Ground-space overlaps and the gap of a 4-state chain with a matrix-product ground state

On an infinite chain with the states |0⟩, |1⟩, |2⟩, |3⟩, Ω has amplitudes ⋯A(s₁)A(s₂)⋯, where
A(0) = [[0,1], [0,1]]
A(1) = [[1,1], [1,1]]
A(2) = [[1,0], [2,1]]
A(3) = [[0,0], [1,0]]
In H = Σhᵢ, each h projects 2 adjacent sites on the kernel of their density matrix in Ω. Bound the bulk gap Δ.

All bounds are rounded outwards (lower ones down, upper ones up). Percentages come from the printed bounds.

The entries of A(s₁)A(s₂) give the 2-site states that occur in Ω:
(1,1): |01⟩ + 2|02⟩ + |03⟩ + 2|11⟩ + 3|12⟩ + |13⟩ + |21⟩ + |22⟩
(1,2): |00⟩ + |01⟩ + |02⟩ + 2|10⟩ + 2|11⟩ + |12⟩ + |20⟩ + |21⟩
(2,1): |01⟩ + 2|02⟩ + |03⟩ + 2|11⟩ + 3|12⟩ + |13⟩ + 3|21⟩ + 4|22⟩ + |23⟩ + |31⟩ + |32⟩
(2,2): |00⟩ + |01⟩ + |02⟩ + 2|10⟩ + 2|11⟩ + |12⟩ + 3|20⟩ + 3|21⟩ + |22⟩ + |30⟩ + |31⟩
They span 4 of 16 dimensions. Products of length 1 span all 2×2 matrices and 2 sites have exactly 4 zero-energy states. So on any longer stretch those differ only by their end indices, and Ω is the infinite chain's only one.

Lower bounds. Let εₘ be the least nonzero level of m consecutive terms with open ends. Terms more than 1 apart commute, so their products are ≥ 0, and ‖h‖ ≤ 1. Squaring the block and adding its translates, as Knabe did, then gives Δ ≥ (mεₘ − 1)/(m − 1), which no length below makes positive. A semidefinite program also finds a γ for which H² − γH splits into positive m-term pieces and positive distant products, so Δ ≥ γ.
m | largest matrix | εₘ ≥ | unknowns in the program | γ | seconds
2 | 63 | 0.1943 | 67 | 0.186 | 0.07
3 | 255 | 0.1952 | 1771 | 0.196216 | 6
4 | 1023 | 0.1945 | – | not run | 1

The transfer map E(X) = ΣA(s)XA(s)ᵀ is [[2,1,1,2], [3,2,1,2], [3,1,2,2], [6,3,3,3]] on X₁₁,X₁₂,X₂₁,X₂₂. From (x + 1)x(x − 1)(x − 9) = 0 its top eigenvalue is λ = 9, with left eigenvector L = [[6,3], [3,4]] and right R = [[4,5], [5,9]]. The next in modulus is 1, so the correlation length is 0.455.

Inner products of n-site ground states are entries of Eⁿ:
E²: [[22,11,11,14], [27,14,13,18], [27,13,14,18], [48,24,24,33]]
E³: [[194,97,97,130], [243,122,121,162], [243,121,122,162], [438,219,219,291]]
E⁴: [[1750,875,875,1166], [2187,1094,1093,1458], [2187,1093,1094,1458], [3936,1968,1968,2625]]
E⁵: [[15746,7873,7873,10498], [19683,9842,9841,13122], [19683,9841,9842,13122], [35430,17715,17715,23619]]
They fix δ = ‖G_XY G_YZ − G_XYZ‖, where G projects on the zero-energy states of adjacent stretches X, Y, Z. Following Fannes, Nachtergaele and Werner, cover the chain by blocks XY of m terms, s = |X| = |Z| sites apart. Each is at least εₘ(1 − G), and those projectors add up to an operator with gap at least 1 − 2δ. Averaging over the s placements gives Δ ≥ (s/m)εₘ(1 − 2δ):
2+1+2 sites: δ ≤ 0.799, no bound
2+2+2 sites: δ ≤ 0.0167, Δ ≥ (2/3)·0.1952·0.9666 ≥ 0.125
3+2+3 sites: δ ≤ 0.0167, Δ ≥ (3/4)·0.1945·0.9666 ≥ 0.141
Nachtergaele's martingale method instead sorts an excitation by the leftmost site Z at which it leaves the ground space. If YZ has n sites and m terms, X is infinite and δ√n < 1, then Δ ≥ εₘ(1 − δ√n)²/m:
∞+2+1 sites: δ ≤ 0.0167, δ√3 ≤ 0.029, Δ ≥ 0.1943·0.971²/2 ≥ 0.0915
∞+3+1 sites: δ ≤ 0.0101, δ√4 ≤ 0.021, Δ ≥ 0.1952·0.979²/3 ≥ 0.0623
∞+4+1 sites: δ ≤ 0.000206, δ√5 ≤ 0.001, Δ ≥ 0.1945·0.999²/4 ≥ 0.0485

One site has density matrix [[144,224,178,35], [224,368,305,63], [178,305,282,64], [35,63,64,16]]/810. A single mode Σₓe^(ikx)(Oₓ − ⟨O⟩)Ω is orthogonal to Ω, so Δ is at most its energy f/S, where f and S are the Fourier sums over all x of ⟨O₀†HOₓ⟩ and of the connected Cₓ = ⟨O₀†Oₓ⟩. Cₓ and S come from unrounded values. The 9 best distinct bounds from the |s⟩⟨t|, with k the best multiple of π/2 or π/3 for each O:
O | ⟨O⟩ | C₀, C₁, C₂ | f | k | S | Δ ≤
|0⟩⟨0| | 8/45 | 296/2025, −8/675, 8/6075 | 0.179 + 0.000972 cos k | π | 14/81 | 1.04
|0⟩⟨1| | 112/405 | 0.378, −0.0150, 0.00205 | 0.467 − 0.0133 cos k | π | 0.412 | 1.17
|0⟩⟨2| | 89/405 | 0.300, 0.0299, 0.00233 | 0.374 + 0.0233 cos k | 0 | 0.365 | 1.09
|0⟩⟨3| | 7/162 | 0.0179, 77/26244, 7/26244 | 0.0227 + 0.00201 cos k | 0 | 0.0244 | 1.02
|1⟩⟨3| | 7/90 | 37/2700, 7/2700, 49/72900 | 0.01788 + 0.001229 cos k | 0 | 0.02031 | 0.941
|2⟩⟨0| | 89/405 | 0.129, 0.0299, 0.00233 | 0.08390 + 0.01632 cos k | 0 | 0.1946 | 0.516
|2⟩⟨1| | 61/162 | 0.313, 0.0269, 0.00299 | 0.2118 + 0.006273 cos k | 0 | 0.3731 | 0.585
|2⟩⟨2| | 47/135 | 0.227, −0.0386, 0.00478 | 0.1705 − 0.01302 cos k | π | 0.3150 | 0.583
|2⟩⟨3| | 32/405 | 0.0135, −0.00405, 47/54675 | 0.01102 − 0.001319 cos k | π | 0.02349 | 0.526
Optimizing a plane wave of one tensor that replaces the A's on 1, 2, 3, 4 sites (12, 48, 192, 768 parameters, 4 s) gives Δ ≤ 0.19666, 0.19632, 0.196315, 0.196315 at k = π.

So 0.196216 ≤ Δ ≤ 0.196315, a width of 0.050% of the upper bound. Overlapping blocks reach 72% of the upper bound, and the martingale method 47%.